Raising a lower bound with T1 and T2 operators, a few at a time: one C–C σ bond and one C–H σ bond of 1,4-cyclohexadiene with its C6–H14 bond stretched to 2.10 Å

1,4-cyclohexadiene (C₆H₈, SMILES C1=CCC=CC1, with its heavy atoms numbered from the left), with its C6–H14 bond stretched from 1.10 to 2.10 Å. Bond lengths in Å: C1–C6 1.50. We keep 4 electrons in 4 atom-centred combinations of RHF/6-31G orbitals, and freeze the other 40. They are 1 = sp(C1→C6), 2 = sp(C6→C1), 3 = sp(C6→H14), 4 = s(H14).

Let a_p and b_p remove an up and a down electron from orbital p, and E_pq = a_p†a_q + b_p†b_q. Then H = Σ h_pq E_pq + ½ Σ (pq|rs) (E_pq E_rs − δ_qr E_ps) is defined by these rounded integrals, with h_pq = h_qp and (pq|rs) = (qp|rs) = (rs|pq). Any others are set to zero. That can drop small repulsion integrals, apart from their mean field, which we add to h. With that and the rounding, this H is only a model of the active space. Energies are in millihartree.
h11 = −1472, h22 = −1680, h33 = −1519, h44 = −1168, h12 = −494, h13 = 10, h14 = −7, h23 = −81, h24 = −4, h34 = −75
(11|11) = 817, (11|22) = 503, (11|33) = 360, (11|44) = 201, (22|22) = 810, (22|33) = 584, (22|44) = 247, (33|33) = 606, (33|44) = 291, (44|44) = 603
(12|12) = 13, (13|13) = 4, (23|23) = 59, (34|34) = 8
(11|12) = 15, (11|13) = −24, (11|14) = −9, (11|23) = 2, (11|24) = 3, (11|34) = −13, (22|12) = 16, (22|14) = −3, (22|23) = 8, (22|24) = 2, (22|34) = −29, (33|12) = −4, (33|13) = 10, (33|23) = 23, (33|34) = −18, (44|13) = 7, (44|14) = 3, (44|23) = 17, (44|24) = −3, (44|34) = −7
(12|13) = −2, (14|23) = 2, (23|24) = −6, (23|34) = 2

E₀ is the lowest energy of this finite-basis H for N↑ = 2 up and N↓ = 2 down electrons. Write u_p = a_p†a_p and d_p = b_p†b_p for the occupations. ⟨H⟩ is linear in the moments, the expectation values of normal-ordered products, which make up the reduced density matrices (RDMs). As H is real, we can take the state to be real, so that a product and its adjoint have the same moment. We also average every state over exchanging up and down, so that ⟨d1⟩ = ⟨u1⟩ and so on. Minimizing ⟨H⟩ over all values of the moments that meet a chosen set of necessary conditions is a semidefinite program, and gives a lower bound (the variational 2-RDM method, or bootstrap).

The N-representability conditions that we impose are:
- Sum rules: ⟨(N↑ − 2)X⟩ = ⟨(N↓ − 2)X⟩ = 0, where X is 1, a_p†a_q or b_p†b_q.
- The square O†O has ⟨O†O⟩ ≥ 0 for every real combination O of the operators in a chosen basis, so that their moment matrix ⟨A†B⟩ is positive semidefinite. It has a block for each way of changing N↑ and N↓, up to exchanging them: a†a (with b†b and 1), a†b, aa, ba, a†a†, a†b†, a and a†. Complete blocks give the P (pair), Q (hole pair) and G (particle–hole) conditions.

For a cubic operator O, the three-body terms cancel in the anticommutator {O†, O} = O†O + OO†, which we take as its square. So ⟨{O†, O}⟩ ≥ 0 is one more condition on the same moments (Erdahl). Cubic operators in the basis get blocks of their own, with entries ⟨{A†, B}⟩. The blocks are a†aa (with b†ba) and b†aa, which if complete give the T2 condition, and aaa and baa, which give T1.

This H is small enough to diagonalize, so we do that first. To make a trial state, we take the main kets of the exact lowest state, and optimize and round their amplitudes. This trial state, which we don't normalize, gives an upper bound. In its kets, pq creates the singlet pair a_p†b_q† + a_q†b_p†, and pp creates a_p†b_p†.
ψ = 500|12 34⟩ + 421|11 34⟩ + 412|22 34⟩ + 340|12 44⟩ + 323|22 44⟩ + 260|11 44⟩ + 228|12 33⟩ + 212|11 33⟩ + 180|22 33⟩ − 33|14 22⟩ + 23|11 24⟩ + 23|14 23⟩ − 15|33 44⟩ − 11|14 33⟩ − 9|13 22⟩ + 7|13 44⟩ + 4|11 23⟩
Its energy is U ≈ −4636.502, and its correlation energy, counted from the determinant of its most occupied natural orbitals, is 57. The orbitals hold 1.00, 1.00, 0.90 and 1.10 electrons. By the gap we mean U minus the lower bound, and by a gain or loss a rise or fall of the lower bound. We also use E₀ to judge our progress and decide when to stop.

We start with every linear and quadratic operator in the basis. The bound is then −4637.989.

At each step we look for single operators or small groups that would rule out the current minimizer, and shortlist them, mainly by cheap estimates that use ψ. We try each candidate by solving again, and keep the one that raises the bound most per operator. Those that we show or work through are picked afterwards: the winner, and a sample that favours large gains and violations. Choices are made before rounding, and ties or very near ties are broken arbitrarily. Gains, losses and computed bounds follow from the rounded gaps, so a very small gain or loss shows as zero. Moments, matrix entries, weights and other diagnostics are each rounded from unrounded values, so they can disagree in the last digits, or show as zero when small. Numbers are computed in floating point unless they are called proved. Proved bounds are rounded outwards, and the windows between them come from the printed numbers, as do percentages. By the minimizer we mean the optimal moments, taken near their analytic centre if they aren't unique.

The dual solution is a certificate: it writes ⟨H⟩ as the bound plus nonnegative terms, such as weighted squares. A term's slack is its value in ψ, so the slacks add up to the gap and show where the bound, or ψ, falls short. In a tight certificate, an operator's square can therefore have a large weight only if the operator nearly annihilates ψ. A certificate's split into squares isn't unique, so squares that we quote in different places can come from different splits. If a square averages to −v at the minimizer, forcing it up to zero should raise the bound by about kv²/2, where k is its stiffness. A new operator often gains more than that, since it allows other squares too. One extra solve gives the stiffness of every square: 1/k = gᵀ(∇²Φ)⁻¹g, where g is the gradient of that average with respect to the independent moments, and Φ = −μ Σ log det is the interior-point solver's barrier, summed over the blocks and scalar inequalities, at the central path's point with μ = gap/200.

Step 1. The gap is 1.487. We try 22 candidates, and show 7.
Slack in each block or other part of the certificate, leaving out any that rounds to zero: a†a 0.81, a†b 0.26, aa 0.04, ba 0.19, a†a† 0.04, a†b† 0.15.
Terms with most slack, taking at most one from each block: the square of u1 + d1 + 0.99 u2 − 2.22 + … with weight 163 has 0.41; the square of a2†b2 + 0.61 a1†b2 − 0.46 a2†b1 + 0.13 a3†b4 + … with weight 335 has 0.17; the square of b3a2 + b2a3 − 0.83 b3a1 − 0.83 b1a3 + … with weight 18 has 0.09.
The off-diagonal moments that lower the minimizer's energy most, relative to ψ, are ⟨a2†b3†b2a3⟩ = −0.016 (−0.010 in ψ; coefficient 118 in ⟨H⟩, counting every term with this moment), ⟨a2†b2†b4a3⟩ = 0.013 (0.003 in ψ; coefficient −24 in ⟨H⟩) and ⟨a2†b2†b3a3⟩ = −0.0024 (−0.0018 in ψ; coefficient 118 in ⟨H⟩).
add | lowest eigenvector of the enlarged matrix | eigenvalue −v | eigenvector's square in ψ | k | kv²/2 | gain
b1†a2a1, b2†a4a2, b3†a4a3 | 0.9 b3†a4a3 − 0.4 b1†a2a1 − 0.07 b2†a4a2 | −0.0012 | 0.00017 | 770000 | 0.55 | 0.549
b1†a4a1, b3†a4a3 | b3†a4a3 + 0.05 b1†a4a1 | −0.00086 | 0.00028 | 850000 | 0.31 | 0.327
b2†a4a2, b3†a4a3 | b3†a4a3 − 0.06 b2†a4a2 | −0.0010 | 0.00035 | 750000 | 0.38 | 0.384
b3a2a1, b2a3a1 | b3a2a1 + 0.06 b2a3a1 | −0.0010 | 0.00035 | 750000 | 0.38 | 0.384
b3a2a1, b2a3a1, b1a4a3 | 0.9 b3a2a1 − 0.4 b1a4a3 + 0.07 b2a3a1 | −0.0012 | 0.00017 | 770000 | 0.55 | 0.549
b3a2a1, b1a3a2 | b3a2a1 + 0.05 b1a3a2 | −0.00086 | 0.00028 | 850000 | 0.31 | 0.327
b3a4a2, b2a4a3 | b2a4a3 + 0.05 b3a4a2 | −0.00054 | 0.00057 | 1100000 | 0.16 | 0.142
We keep b2†a4a2 and b3†a4a3. To see why b3†a4a3 and b2†a4a2 go together, note that b3†a4a3|14 23⟩ = b2†a4a2|12 34⟩. These kets have amplitudes 23 and 500 in ψ, so they cancel in b3†a4a3 − 0.046 b2†a4a2. Its square averages to 0.00023 in ψ, against 0.00054 for b3†a4a3 alone. The new certificate has b2†a4a2 in the square of b3†a4a3 − 0.04 b2†a4a2, with weight 687, and its cross terms with b2†a4a2 supply 62 of the coefficient 118 of ⟨a2†b3†b2a3⟩ in ⟨H⟩.

Step 2. The gap is 1.103. We try 24 candidates.
Terms with most slack: the square of u1 + d1 + 0.72 u2 − 1.76 + … with weight 386 has 0.24; the square of b3†a4a3 − 0.04 b2†a4a2 with weight 687 has 0.15; the square of a2†b2† + 0.68 a1†b2† + 0.68 a2†b1† + 0.61 a1†b1† + … with weight 103 has 0.10.
As a check, we then solve for each operator not yet in block b†aa, with these gains: b1†a2a1 → 0.165; b1†a3a1 → 0.006; b1†a4a1 → 0.052; b1†a3a2 → 0.099; b1†a4a2 → 0.005; b1†a4a3 → 0.000; b2†a2a1 → 0.017; b2†a3a1 → 0.147; b2†a4a1 → 0.003; b2†a3a2 → 0.004; b2†a4a3 → 0.000; b3†a2a1 → 0.000; b3†a3a1 → 0.000; b3†a4a1 → 0.075; b3†a3a2 → 0.112; b3†a4a2 → 0.002; b4†a2a1 → 0.038; b4†a3a1 → 0.097; b4†a4a1 → 0.000; b4†a3a2 → 0.003; b4†a4a2 → 0.090; b4†a4a3 → 0.024.
The best of these is also the best of our candidates. We keep b1†a2a1, which takes two electrons from sp(C1→C6) and sp(C6→C1) and puts one into sp(C1→C6).

Step 3. The gap is 0.938. We try 25 candidates, and show 7.
Slack by part: a†a 0.50, a†b 0.05, aa 0.01, ba 0.14, a†a† 0.01, a†b† 0.20, b†aa 0.03.
The minimizer has ⟨u2d3⟩ = 0.212 (0.215 in ψ) and ⟨u1u3⟩ = 0.2218 (0.2242 in ψ). For A = b2a3a1 and B = b1a3a2,
⟨{A†, A}⟩ = 1 − ⟨u1⟩ − ⟨u2⟩ − ⟨u3⟩ + ⟨u1u3⟩ + ⟨u1d2⟩ + ⟨u2d3⟩ = 0.27316
⟨{A†, B}⟩ = ⟨a1†b2†b1a2⟩ = 0.28885, ⟨{B†, B}⟩ = 1 − ⟨u1⟩ − ⟨u2⟩ − ⟨u3⟩ + ⟨u1d2⟩ + ⟨u1d3⟩ + ⟨u2u3⟩ = 0.30498
So O = A − 0.95B has ⟨{O†, O}⟩ = −0.00041, against 0.00025 in ψ.
Adding b2a3a1 and b1a3a2 would give the enlarged matrix the lowest eigenvalue −0.00022, whose eigenvector's square has stiffness 2500000, which suggests a gain of 0.061. They gain 0.082, though neither helps alone.
Other candidates:
add | eigenvector | −v | in ψ | k | kv²/2 | gain
b1†a4a1 | 0.6 b3†a4a3 − 0.6 b2†a4a2 − 0.5 b1†a4a1 + … | −0.00072 | 0.00028 | 62000 | 0.016 | 0.096
b1†a3a2 | b3†a4a3 − 0.3 b1†a2a1 − 0.08 b2†a4a2 − 0.04 b1†a3a2 | −0.000078 | 0.000031 | 7100000 | 0.022 | 0.033
b1†a4a3 | 0.7 b3†a4a3 + 0.6 b1†a4a3 − 0.3 b1†a2a1 + … | −0.00021 | 0.000089 | 480000 | 0.011 | 0.015
b3†a2a1 | 0.7 b3†a2a1 − 0.6 b1†a2a1 + 0.4 b3†a4a3 − 0.06 b2†a4a2 | −0.00041 | 0.00045 | 380000 | 0.032 | 0.054
b4†a2a1 | 0.7 b3†a4a3 − 0.7 b4†a2a1 − 0.4 b1†a2a1 − 0.05 b2†a4a2 | −0.00018 | 0.000052 | 1600000 | 0.026 | 0.045
b4†a4a3 | 0.9 b3†a4a3 − 0.4 b1†a2a1 − 0.2 b4†a4a3 − 0.05 b2†a4a2 | −0.000064 | 0.000067 | 3500000 | 0.007 | 0.019
We keep b1†a4a1, which takes two electrons from sp(C1→C6) and s(H14) and puts one into sp(C1→C6). Note that b2†a4a2|12 34⟩ = −b1†a4a1|12 34⟩ and b2†a4a2|14 23⟩ = b1†a4a1|12 34⟩. In ψ, |12 34⟩ and |14 23⟩ have amplitudes 500 and 23, so they cancel in b2†a4a2 + 0.95 b1†a4a1. Its square averages to 0.0003 in ψ, against 0.28 for b2†a4a2 alone. The new certificate has b1†a4a1 in the square of b2†a4a2 + 0.95 b1†a4a1 + 0.011 b1†a2a1 + …, with weight 372, and its cross terms with b1†a4a1 supply 7.7 of the coefficient 12 of ⟨u1a2†a4⟩ in ⟨H⟩.

Step 4. The gap is 0.842. We try 27 candidates, and show 6.
(a) The minimizer has ⟨u2d4⟩ = 0.2899 (0.2867 in ψ) and ⟨u2u4⟩ = 0.2745 (0.2762 in ψ). For A = b2†a4a2, B = b1†a4a1, C = b1†a2a1 and D = b4†a4a2,
⟨{A†, A}⟩ = ⟨u2⟩ + ⟨u2u4⟩ − ⟨u2d2⟩ − ⟨u2d4⟩ = 0.27393
⟨{A†, B}⟩ = −⟨a1†b2†b1a2⟩ = −0.288429, ⟨{B†, B}⟩ = ⟨u1⟩ + ⟨u1u4⟩ − ⟨u1d1⟩ − ⟨u1d4⟩ = 0.30369
⟨{A†, C}⟩ = ⟨a1†b2†b1a4⟩ = −0.00935, ⟨{B†, C}⟩ = ⟨u1a2†a4⟩ − ⟨d1a2†a4⟩ = 0.00985, ⟨{C†, C}⟩ = ⟨u1⟩ + ⟨u1u2⟩ − ⟨u1d1⟩ − ⟨u1d2⟩ = 0.0012
⟨{A†, D}⟩ = ⟨a2†a4⟩ − ⟨d2a2†a4⟩ − ⟨d4a2†a4⟩ = −0.0028, ⟨{B†, D}⟩ = −⟨a1†b2†b1a4⟩ = 0.0094, ⟨{C†, D}⟩ = ⟨a1†b4†b1a4⟩ = −0.0127, ⟨{D†, D}⟩ = ⟨u4⟩ + ⟨u2u4⟩ − ⟨u2d4⟩ − ⟨u4d4⟩ = 0.35
So O = A + 0.96B − 0.4C − 0.03D has ⟨{O†, O}⟩ = −0.00023, against 0.00054 in ψ.
Adding b4†a4a2 would give eigenvalue −0.00011 and stiffness 2100000, so we expect 0.013. It gains 0.032.
(b) The minimizer has ⟨u2d4⟩ = 0.2899 (0.2867 in ψ) and ⟨u2u4⟩ = 0.2745 (0.2762 in ψ). For A = b2†a4a2, B = b1†a4a1 and C = b3†a4a1,
⟨{A†, A}⟩ = ⟨u2⟩ + ⟨u2u4⟩ − ⟨u2d2⟩ − ⟨u2d4⟩ = 0.27393
⟨{A†, B}⟩ = −⟨a1†b2†b1a2⟩ = −0.288429, ⟨{B†, B}⟩ = ⟨u1⟩ + ⟨u1u4⟩ − ⟨u1d1⟩ − ⟨u1d4⟩ = 0.30369
⟨{A†, C}⟩ = −⟨a1†b2†b3a2⟩ = −0.0068, ⟨{B†, C}⟩ = ⟨a1†a3⟩ − ⟨d1a1†a3⟩ − ⟨d4a1†a3⟩ = 0.0037, ⟨{C†, C}⟩ = ⟨u3⟩ + ⟨u1u4⟩ − ⟨u1d3⟩ − ⟨u3d4⟩ = 0.12
So O = A + 0.95B + 0.03C has ⟨{O†, O}⟩ = −0.000094, against 0.00024 in ψ.
Adding b3†a4a1 would give eigenvalue −0.000074 and stiffness 3500000, so we expect 0.010. It gains 0.024.
Gains from other candidates: b1†a3a2 → 0.088; b2†a3a1 → 0.130; b3†a2a1 → 0.043; b3†a3a2 → 0.039.
We keep b2†a3a1, which takes two electrons from sp(C1→C6) and sp(C6→H14) and puts one into sp(C6→C1).

Step 5. The gap is 0.712. We try 24 candidates, and show 9.
Terms with most slack: the square of u1 + d1 + 0.7 u2 − 2.33 + … with weight 529 has 0.16; the square of a2†b2† + 0.89 a1†b1† + 0.8 a1†b2† + 0.8 a2†b1† + … with weight 151 has 0.09.
For A = b4a4a3 and B = b1a4a2,
⟨{A†, A}⟩ = 1 − ⟨u3⟩ − 2⟨u4⟩ + ⟨u3u4⟩ + ⟨u3d4⟩ + ⟨u4d4⟩ = 0.00024
⟨{A†, B}⟩ = ⟨a1†b2†b3a4⟩ = 0.0095, ⟨{B†, B}⟩ = 1 − ⟨u1⟩ − ⟨u2⟩ − ⟨u4⟩ + ⟨u1d2⟩ + ⟨u1d4⟩ + ⟨u2u4⟩ = 0.28
So O = A − 0.03B has ⟨{O†, O}⟩ = −0.000078, against 0.00023 in ψ.
Adding b1a4a2 and b4a4a3 would give eigenvalue −0.000088 and stiffness 930000, so we expect 0.004. They gain 0.004, though neither helps alone.
Other candidates:
add | eigenvector | −v | in ψ | k | kv²/2 | gain
b1†a4a2, b3†a2a1, b4†a4a2 | 0.7 b3†a2a1 + 0.5 b3†a4a3 − 0.4 b2†a4a2 − 0.2 b1†a4a1 + … | −0.0010 | 0.00033 | 320000 | 0.16 | 0.190
b1†a4a3 | 0.7 b3†a4a3 − 0.4 b1†a4a3 − 0.3 b2†a4a2 − 0.3 b1†a2a1 + … | −0.000038 | 0.00010 | 660000 | <0.001 | 0.002
b2†a4a1, b3†a2a1, b4†a4a2 | 0.8 b3†a2a1 + 0.5 b3†a4a3 − 0.3 b2†a4a2 − 0.2 b1†a4a1 + … | −0.0010 | 0.00033 | 310000 | 0.16 | 0.178
b3†a2a1, b4†a4a2 | 0.7 b3†a2a1 + 0.5 b3†a4a3 − 0.4 b2†a4a2 − 0.3 b1†a4a1 + … | −0.00075 | 0.00036 | 340000 | 0.10 | 0.124
b3†a4a1 | 0.7 b2†a4a2 + 0.6 b1†a4a1 − 0.5 b3†a4a3 + 0.04 b3†a4a1 + … | −0.00010 | 0.00015 | 2200000 | 0.011 | 0.028
b3†a3a2 | 0.6 b2†a4a2 + 0.5 b1†a4a1 − 0.5 b3†a4a3 + 0.03 b3†a3a2 + … | −0.00017 | 0.00018 | 1400000 | 0.020 | 0.042
b4†a2a1 | 0.8 b4†a2a1 + 0.5 b1†a2a1 − 0.2 b2†a4a2 − 0.2 b1†a4a1 + … | −0.00020 | 0.00018 | 400000 | 0.008 | 0.032
b4†a4a2 | 0.6 b2†a4a2 + 0.5 b1†a4a1 − 0.5 b3†a4a3 − 0.03 b4†a4a2 + … | −0.00016 | 0.00019 | 1400000 | 0.018 | 0.040
We keep b1†a4a2, b3†a2a1 and b4†a4a2.

Step 6. The gap is 0.522. We try 22 candidates, and show 7.
Slack by part: a†a 0.28, a†b 0.02, aa 0.03, ba 0.05, a†a† 0.03, a†b† 0.06, b†aa 0.05.
The minimizer has ⟨d4a2†a3⟩ = 0.0138 (0.0123 in ψ; coefficient 68 in ⟨H⟩) and ⟨u2d4⟩ = 0.2884 (0.2867 in ψ). For A = b2†a4a3, B = b3†a4a3, C = b3†a2a1 and D = b1†a4a2,
⟨{A†, A}⟩ = ⟨u2⟩ − ⟨u2d3⟩ − ⟨u2d4⟩ + ⟨u3u4⟩ = 0.00069
⟨{A†, B}⟩ = ⟨a2†a3⟩ − ⟨d3a2†a3⟩ − ⟨d4a2†a3⟩ = −0.00029, ⟨{B†, B}⟩ = ⟨u3⟩ + ⟨u3u4⟩ − ⟨u3d3⟩ − ⟨u3d4⟩ = 0.00069
⟨{A†, C}⟩ = 0, ⟨{B†, C}⟩ = ⟨a1†a2†a4a3⟩ = 0.00040, ⟨{C†, C}⟩ = ⟨u3⟩ + ⟨u1u2⟩ − ⟨u1d3⟩ − ⟨u2d3⟩ = 0.00083
⟨{A†, D}⟩ = −⟨a1†b3†b2a2⟩ = −0.0110, ⟨{B†, D}⟩ = −⟨a1†b3†b2a3⟩ = 0.0001, ⟨{C†, D}⟩ = ⟨a1†b1†b4a3⟩ = 0.0046, ⟨{D†, D}⟩ = ⟨u1⟩ − ⟨u1d2⟩ − ⟨u1d4⟩ + ⟨u2u4⟩ = 0.223
So O = A + 0.6B − 0.5C + 0.06D has ⟨{O†, O}⟩ = −0.00023, against 0.00012 in ψ.
Adding b2†a4a3 would give eigenvalue −0.00018 and stiffness 1100000, so we expect 0.018. It gains 0.061.
Other candidates:
add | eigenvector | −v | in ψ | k | kv²/2 | gain
b1†a3a2 | 0.7 b3†a2a1 − 0.5 b2†a3a1 − 0.5 b1†a3a2 + 0.2 b3†a4a3 + … | −0.00042 | 0.00010 | 410000 | 0.036 | 0.028
b2†a4a1, b4†a2a1 | 0.9 b4†a2a1 + 0.3 b2†a4a1 + 0.3 b1†a4a2 + 0.07 b2†a3a1 + … | −0.00036 | 0.00017 | 220000 | 0.014 | 0.020
b3†a3a1 | 0.9 b3†a2a1 + 0.3 b1†a2a1 + 0.2 b3†a4a3 − 0.03 b3†a3a1 + … | −0.00024 | 0.000043 | 2500000 | 0.072 | 0.066
b3†a4a2 | 0.9 b3†a2a1 + 0.2 b1†a2a1 + 0.1 b3†a4a3 − 0.04 b3†a4a2 + … | −0.00023 | 0.000040 | 2400000 | 0.063 | 0.062
b4†a2a1 | 0.9 b4†a2a1 + 0.4 b1†a2a1 − 0.1 b3†a4a3 + 0.06 b2†a3a1 + … | −0.000091 | 0.00013 | 500000 | 0.002 | 0.005
b4†a3a1 | 0.8 b3†a2a1 + 0.4 b3†a4a3 + 0.3 b1†a2a1 − 0.2 b4†a3a1 + … | −0.00026 | 0.000082 | 370000 | 0.013 | 0.033
We keep b3†a3a1, which takes two electrons from sp(C1→C6) and sp(C6→H14) and puts one into sp(C6→H14).

Step 7. The gap is 0.456. We try 22 candidates, and show 8.
The minimizer has ⟨u1d3⟩ = 0.2362 (0.2345 in ψ) and ⟨d3a1†a3⟩ = 0.0020 (0.0009 in ψ; coefficient 40 in ⟨H⟩). For A = b1†a4a3, B = b2†a4a2, C = b1†a4a1 and D = b3†a4a3,
⟨{A†, A}⟩ = ⟨u1⟩ − ⟨u1d3⟩ − ⟨u1d4⟩ + ⟨u3u4⟩ = 0.00025
⟨{A†, B}⟩ = −⟨a1†b2†b3a2⟩ = −0.00597, ⟨{B†, B}⟩ = ⟨u2⟩ + ⟨u2u4⟩ − ⟨u2d2⟩ − ⟨u2d4⟩ = 0.27672
⟨{A†, C}⟩ = −⟨d1a1†a3⟩ + ⟨u4a1†a3⟩ = 0.00595, ⟨{B†, C}⟩ = −⟨a1†b2†b1a2⟩ = −0.28816, ⟨{C†, C}⟩ = ⟨u1⟩ + ⟨u1u4⟩ − ⟨u1d1⟩ − ⟨u1d4⟩ = 0.30028
⟨{A†, D}⟩ = ⟨a1†a3⟩ − ⟨d3a1†a3⟩ − ⟨d4a1†a3⟩ = −0.00034, ⟨{B†, D}⟩ = −⟨a2†b3†b2a3⟩ = 0.01082, ⟨{C†, D}⟩ = −⟨a1†b3†b1a3⟩ = −0.01149, ⟨{D†, D}⟩ = ⟨u3⟩ + ⟨u3u4⟩ − ⟨u3d3⟩ − ⟨u3d4⟩ = 0.00064
So O = A + 0.8B + 0.78C + 0.7D has ⟨{O†, O}⟩ = −0.00044, against 0.00025 in ψ.
Adding b1†a4a3 would give eigenvalue −0.00028 and stiffness 480000, so we expect 0.019. It gains 0.064.
Gains from other candidates: b1†a3a2 → 0.026; b2†a2a1 → 0.004; b2†a4a3, b3†a4a2 and b4†a3a2 → 0.148; b3†a4a1 → 0.037; b3†a4a2 and b4†a3a2 → 0.087; b4†a3a1 → 0.022; b4†a3a2 → 0.002.
We keep b1†a4a3, which takes two electrons from sp(C6→H14) and s(H14) and puts one into sp(C1→C6).

Step 8. The gap is 0.392. We try 23 candidates, and show 7.
Terms with most slack: the square of u4 + d4 + 0.6 u1 − 2.02 + … with weight 261 has 0.13; the square of a2†b2† + 0.89 a3†b3† + 0.57 a1†b2† + 0.57 a2†b1† + … with weight 41 has 0.031; the square of b1†a4a3 + 0.26 b2†a4a2 + 0.25 b3†a2a1 + 0.2 b1†a4a1 + … with weight 588 has 0.027.
add | eigenvector | −v | in ψ | k | kv²/2 | gain
b1†a3a2 | 0.7 b3†a2a1 − 0.5 b2†a3a1 − 0.5 b1†a3a2 + 0.2 b3†a4a3 + … | −0.00046 | 0.000091 | 480000 | 0.051 | 0.043
b2†a2a1 | 0.7 b1†a4a3 − 0.5 b1†a2a1 + 0.4 b2†a2a1 + 0.3 b3†a4a3 + … | −0.000080 | 0.000020 | 3100000 | 0.010 | 0.052
b2†a4a3, b3†a4a2, b4†a3a2 | 0.7 b3†a4a2 − 0.5 b2†a4a3 + 0.4 b4†a3a2 − 0.3 b3†a3a1 + … | −0.00080 | 0.000086 | 300000 | 0.10 | 0.201
b3†a4a2, b4†a2a1, b4†a3a2 | 0.7 b3†a4a2 − 0.5 b4†a2a1 − 0.3 b3†a3a1 + 0.3 b4†a3a2 + … | −0.00079 | 0.000077 | 73000 | 0.023 | 0.164
b3†a4a2, b4†a3a2 | 0.8 b3†a4a2 + 0.3 b4†a3a2 − 0.3 b3†a3a1 + 0.2 b4†a4a2 + … | −0.00057 | 0.00010 | 170000 | 0.028 | 0.117
b4†a2a1 | 0.7 b4†a2a1 − 0.6 b3†a2a1 + 0.2 b1†a2a1 − 0.1 b1†a4a3 + … | −0.00023 | 0.000063 | 520000 | 0.014 | 0.017
b4†a3a1 | 0.6 b4†a3a1 − 0.4 b4†a4a2 − 0.4 b3†a4a3 − 0.3 b1†a2a1 + … | −0.00072 | 0.00028 | 45000 | 0.012 | 0.021
We keep b2†a4a3, b3†a4a2 and b4†a3a2. Note that b4†a3a2|12 33⟩ = −b3†a4a2|12 44⟩. These kets have amplitudes 228 and 340 in ψ, so they cancel in b4†a3a2 + 0.67 b3†a4a2. Its square averages to 0.023 in ψ, against 0.12 for b4†a3a2 alone. The new certificate has b3†a4a2 in the square of b3†a4a2 + 0.6 b4†a3a2 − 0.28 b3†a3a1 + 0.19 b4†a4a2 + …, with weight 261, and its cross terms with b3†a4a2 supply −98 of the coefficient −116 of ⟨d2a3†a4⟩ in ⟨H⟩.

Step 9. The gap is 0.191. We try 18 candidates, and show 7.
Terms with most slack: the square of u1 + d1 + 0.75 a2†a1 + 0.75 b2†b1 + … with weight 198 has 0.053; the square of b1†a4a3 − 0.72 b3†a4a2 − 0.43 b1†a2a1 − 0.39 b4†a3a2 + … with weight 302 has 0.023.
add | eigenvector | −v | in ψ | k | kv²/2 | gain
b1†a3a1 | 0.6 b2†a4a3 − 0.6 b3†a4a2 + 0.3 b1†a4a3 − 0.04 b1†a3a1 + … | −0.000082 | 0.000010 | 7400000 | 0.025 | 0.027
b1†a3a1, b1†a3a2, b3†a4a1 | 0.4 b2†a3a1 + 0.4 b1†a3a2 + 0.4 b3†a4a2 − 0.3 b3†a4a3 + … | −0.00042 | 0.000049 | 270000 | 0.024 | 0.061
b1†a3a2, b3†a4a1, b3†a3a2 | 0.4 b4†a4a2 + 0.4 b2†a3a1 − 0.3 b3†a2a1 + 0.3 b1†a3a2 + … | −0.00042 | 0.000022 | 230000 | 0.020 | 0.040
b2†a2a1 | 0.6 b2†a2a1 − 0.5 b3†a4a2 − 0.4 b4†a3a2 + 0.2 b2†a4a3 + … | −0.00025 | 0.000006 | 530000 | 0.017 | 0.022
b2†a3a2 | 0.6 b2†a4a3 − 0.6 b3†a4a2 + 0.4 b1†a4a3 + 0.04 b2†a3a2 + … | −0.000079 | 0.0000095 | 7700000 | 0.024 | 0.026
b3†a4a1 | 0.5 b3†a4a2 + 0.5 b1†a2a1 − 0.3 b3†a2a1 + 0.3 b3†a4a1 + … | −0.00025 | 0.000049 | 230000 | 0.007 | 0.014
b4†a4a1 | 0.6 b3†a4a2 + 0.5 b4†a4a1 + 0.4 b4†a3a2 + 0.4 b3†a3a1 + … | −0.00023 | 0.000006 | 860000 | 0.023 | 0.023
We keep b1†a3a1, which takes two electrons from sp(C1→C6) and sp(C6→H14) and puts one into sp(C1→C6).

Step 10. The gap is 0.164. We try 16 candidates, and show 6.
Slack by part: a†a 0.106, a†b 0.006, ba 0.016, a†b† 0.018, b†aa 0.018.
add | eigenvector | −v | in ψ | k | kv²/2 | gain
b1†a3a2 | 0.5 b3†a4a3 − 0.5 b1†a3a2 − 0.5 b2†a3a1 − 0.3 b1†a4a1 + … | −0.00026 | 0.000010 | 520000 | 0.018 | 0.017
b2†a4a1 | 0.5 b1†a4a2 + 0.5 b2†a4a1 + 0.5 b3†a4a3 + 0.4 b3†a4a2 + … | −0.00018 | 0.000007 | 210000 | 0.003 | 0.010
b3†a4a1 | 0.6 b1†a2a1 + 0.5 b3†a4a2 − 0.3 b3†a2a1 + 0.3 b3†a4a1 + … | −0.00022 | 0.000032 | 270000 | 0.007 | 0.013
b3†a3a2 | 0.5 b3†a3a2 + 0.4 b4†a4a2 − 0.4 b3†a2a1 + 0.3 b2†a4a2 + … | −0.00010 | 0.000007 | 1600000 | 0.008 | 0.013
b4†a3a1 | 0.5 b3†a2a1 − 0.5 b3†a4a2 + 0.4 b4†a3a1 − 0.3 b4†a3a2 + … | −0.00019 | 0.000040 | 300000 | 0.005 | 0.013
b4†a4a1 | 0.5 b3†a4a2 + 0.5 b4†a4a1 + 0.4 b3†a3a1 + 0.4 b4†a3a2 + … | −0.00020 | 0.000004 | 930000 | 0.019 | 0.019
We keep b4†a4a1, which takes two electrons from sp(C1→C6) and s(H14) and puts one into s(H14). Note that b3†a3a1|12 34⟩ = −b4†a4a1|12 34⟩ and b3†a3a1|14 23⟩ = b4†a4a1|12 34⟩. In ψ, |12 34⟩ and |14 23⟩ have amplitudes 500 and 23, so they cancel in b3†a3a1 + 0.95 b4†a4a1. Its square averages to 0.0006 in ψ, against 0.36 for b3†a3a1 alone. The new certificate has b4†a4a1 in the square of b1†a4a3 − 0.78 b4†a4a1 − 0.72 b3†a4a2 − 0.62 b3†a3a1 + …, with weight 79.

Step 11. The gap is 0.145. We try 12 candidates, and show 7.
add | eigenvector | −v | in ψ | k | kv²/2 | gain
b1†a3a2 | 0.6 b3†a4a3 − 0.5 b1†a3a2 − 0.5 b2†a3a1 + 0.2 b2†a4a3 + … | −0.00014 | 0.000012 | 650000 | 0.006 | 0.008
b2†a4a1 | 0.5 b1†a4a2 + 0.5 b2†a4a1 + 0.5 b3†a4a2 + 0.3 b4†a3a2 + … | −0.00027 | 0.000008 | 260000 | 0.009 | 0.019
b2†a3a2 | 0.5 b1†a3a1 + 0.5 b2†a3a2 + 0.5 b3†a3a1 + 0.4 b4†a4a1 + … | −0.00015 | 0.000002 | 870000 | 0.010 | 0.012
b3†a3a2 | 0.7 b3†a2a1 − 0.4 b3†a3a2 − 0.4 b4†a4a2 + 0.3 b1†a4a3 + … | −0.00014 | 0.000028 | 840000 | 0.008 | 0.009
b4†a2a1 | 0.7 b4†a2a1 − 0.6 b3†a4a2 − 0.3 b4†a3a2 − 0.1 b4†a4a1 + … | −0.00027 | 0.000007 | 210000 | 0.008 | 0.008
b4†a3a1 | 0.4 b4†a3a1 − 0.4 b3†a4a3 + 0.4 b3†a2a1 − 0.4 b3†a4a2 + … | −0.00024 | 0.000029 | 270000 | 0.008 | 0.023
b4†a4a3 | 0.7 b4†a4a3 − 0.5 b3†a3a1 − 0.4 b4†a4a1 − 0.2 b4†a3a2 + … | −0.00024 | 0.000003 | 400000 | 0.012 | 0.013
We keep b4†a3a1, which takes two electrons from sp(C1→C6) and sp(C6→H14) and puts one into s(H14). The new certificate has b4†a3a1 in the square of b3†a2a1 + 0.71 b2†a4a2 + 0.67 b1†a4a1 + 0.23 b4†a3a1 + …, with weight 221.

Step 12. The gap is 0.122. We try 10 candidates.
Slack by part: a†a 0.060, a†b 0.014, ba 0.014, a†b† 0.018, b†aa 0.016.
As a check, we then solve for each operator not yet in block b†aa, with these gains: b1†a3a2 → 0.015; b2†a2a1 → 0.008; b2†a4a1 → 0.009; b2†a3a2 → 0.005; b3†a4a1 → 0.012; b3†a3a2 → 0.006; b4†a2a1 → 0.002; b4†a4a3 → 0.008.
The best of these is also the best of our candidates. We keep b1†a3a2, which takes two electrons from sp(C6→C1) and sp(C6→H14) and puts one into sp(C1→C6). Note that (b1†a3a2)†|11 34⟩ = −(b2†a3a1)†|22 34⟩. These kets have amplitudes 421 and 412 in ψ, so they cancel in the adjoint of b1†a3a2 + b2†a3a1. Its square averages to 0.0031 in ψ, against 0.20 for b1†a3a2 alone. The new certificate has b1†a3a2 in the square of b2†a3a1 + 0.91 b1†a3a2 − 0.35 b2†a4a2 + 0.23 b3†a4a2 + …, with weight 176.

Step 13. The gap is 0.107. We try 7 candidates, and show 5.
Terms with most slack: the square of u1 + d1 + 0.71 a2†a1 − 0.86 + … with weight 161 has 0.036; the square of a4†b4† + 0.66 a3†b3† + 0.46 a3†b4† + 0.46 a4†b3† + … with weight 148 has 0.014.
add | eigenvector | −v | in ψ | k | kv²/2 | gain
b2†a4a1 | 0.5 b1†a4a2 + 0.5 b2†a4a1 + 0.4 b3†a4a3 − 0.3 b2†a4a2 + … | −0.00012 | 0.000004 | 280000 | 0.002 | 0.006
b2†a3a2 | 0.5 b1†a3a1 + 0.5 b2†a3a2 + 0.4 b2†a3a1 + 0.4 b1†a3a2 + … | −0.000084 | 0.0000045 | 860000 | 0.003 | 0.004
b3†a4a1 | 0.5 b4†a3a1 + 0.4 b3†a4a1 + 0.4 b2†a3a1 + 0.4 b1†a3a2 + … | −0.000067 | 0.0000070 | 1500000 | 0.003 | 0.011
b4†a2a1 | 0.7 b4†a2a1 + 0.5 b2†a3a1 + 0.4 b1†a3a2 − 0.1 b4†a3a1 + … | −0.000057 | 0.000013 | 980000 | 0.002 | 0.003
b4†a4a3 | 0.7 b4†a4a3 + 0.5 b2†a3a1 + 0.4 b1†a3a2 + 0.2 b1†a4a1 + … | −0.00012 | 0.000006 | 170000 | 0.001 | 0.004
We keep b3†a4a1, which takes two electrons from sp(C1→C6) and s(H14) and puts one into sp(C6→H14).

With 18 operators added, the bound is −4636.598 and the gap is 0.096. We stop here, because little is left to gain in this way.

To judge what completing one block would gain, we can add up kv²/2 over the negative eigenvectors that it would have at the last minimizer:
block | lowest eigenvalue | Σ kv²/2 | gain
a†aa | −0.00053 | 0.19 | 0.074
b†aa | −0.00020 | 0.035 | 0.026
aaa | 0 | 0 | 0.000
baa | −0.00020 | 0.035 | 0.026
Completing every cubic block would leave a gap of 0.022.

A cheaper search takes the candidate with the highest score per operator at each step, without trying the others. Let −v be the lowest eigenvalue that the candidate's block would have at the minimizer, and s the average in ψ of that eigenvector's square. From the same start, each score picks up to 13 operators, and stops sooner if it finds no candidate that fits. These are its picks, and the gap after each:
By the violation v: b2†a2a1, b3†a3a1, b3†a4a2 and b4†a4a2 → 0.943; b2†a4a3 → 0.890; b1†a4a3 → 0.845; b4†a3a1 → 0.826; b3†a4a1 → 0.700; b4†a2a1 → 0.665; b2†a3a2 → 0.557; b4†a4a3 → 0.394; b1†a3a1 → 0.368; b3†a2a1 → 0.308.
By the relative violation v/(v + s): b1†a4a1 and b3†a4a3 → 1.160; b1†a2a1 → 1.031; b2†a4a2 → 0.842; b4†a2a1 → 0.794; b2†a3a1 → 0.680; b1†a4a3 → 0.675; b1†a3a1 → 0.624; b2†a4a3 → 0.561; b3†a3a2 → 0.494; b4†a4a2 → 0.473; b1†a4a2 → 0.414; b2†a4a1 → 0.381.
By their product v²/(v + s): b2†a2a1, b3†a3a1, b3†a4a2 and b4†a4a2 → 0.943; b1†a2a1 → 0.872; b4†a4a1 → 0.855; b4†a2a1 → 0.815; b1†a3a2 → 0.749; b1†a3a1 → 0.597; b4†a3a2 → 0.500; b4†a3a1 → 0.440; b3†a2a1 → 0.372; b2†a4a1 → 0.240.
By the estimate kv²/2, capped at gap × v/(v + s): b2†a4a2 and b3†a4a3 → 1.103; b2†a3a1 → 0.956; b1†a3a1, b3†a3a1 and b4†a2a1 → 0.718; b3†a2a1 and b4†a4a2 → 0.511; b2†a4a1 → 0.473; b1†a3a2 → 0.413; b2†a3a2 → 0.386; b3†a4a1 → 0.355; b4†a3a1 → 0.200.
The search above left 0.191 after 13 operators.

The sum-of-squares certificate for the conditions that we chose, rounded to rational numbers and verified in exact arithmetic, proves E₀ ≥ −4636.598. These are some of its main squares:
weight | operator | slack
674 | b3†a4a3 − 0.15 b1†a4a3 − 0.13 b4†a3a1 − 0.09 b1†a2a1 + … | 0.002
552 | b1†a4a3 + 0.28 b3†a4a2 + 0.24 b4†a3a2 + 0.23 b4†a4a1 + … | 0.007
323 | b2†a4a2 + 0.91 b1†a4a1 − 0.24 b2†a3a1 − 0.18 b1†a3a2 + … | 0.0003
300 | b2†a3a1 + 0.92 b1†a3a2 + 0.2 b3†a4a1 + 0.17 b4†a3a1 + … | 0.004
278 | b2†a4a3 − 0.6 b4†a3a1 − 0.47 b3†a4a1 − 0.28 b3†a4a2 + … | 0.001
185 | b3†a2a1 − 0.52 b1†a2a1 + 0.26 b3†a4a2 − 0.25 b3†a4a1 + … | 0.003

With the trial state, we have proved −4636.598 ≤ E₀ ≤ −4636.501, a window of 0.097, or 0.17% of ψ's correlation energy. Our earlier diagonalization gave E₀ ≈ −4636.524, so the lower bound is off by 0.074 and the upper by 0.023.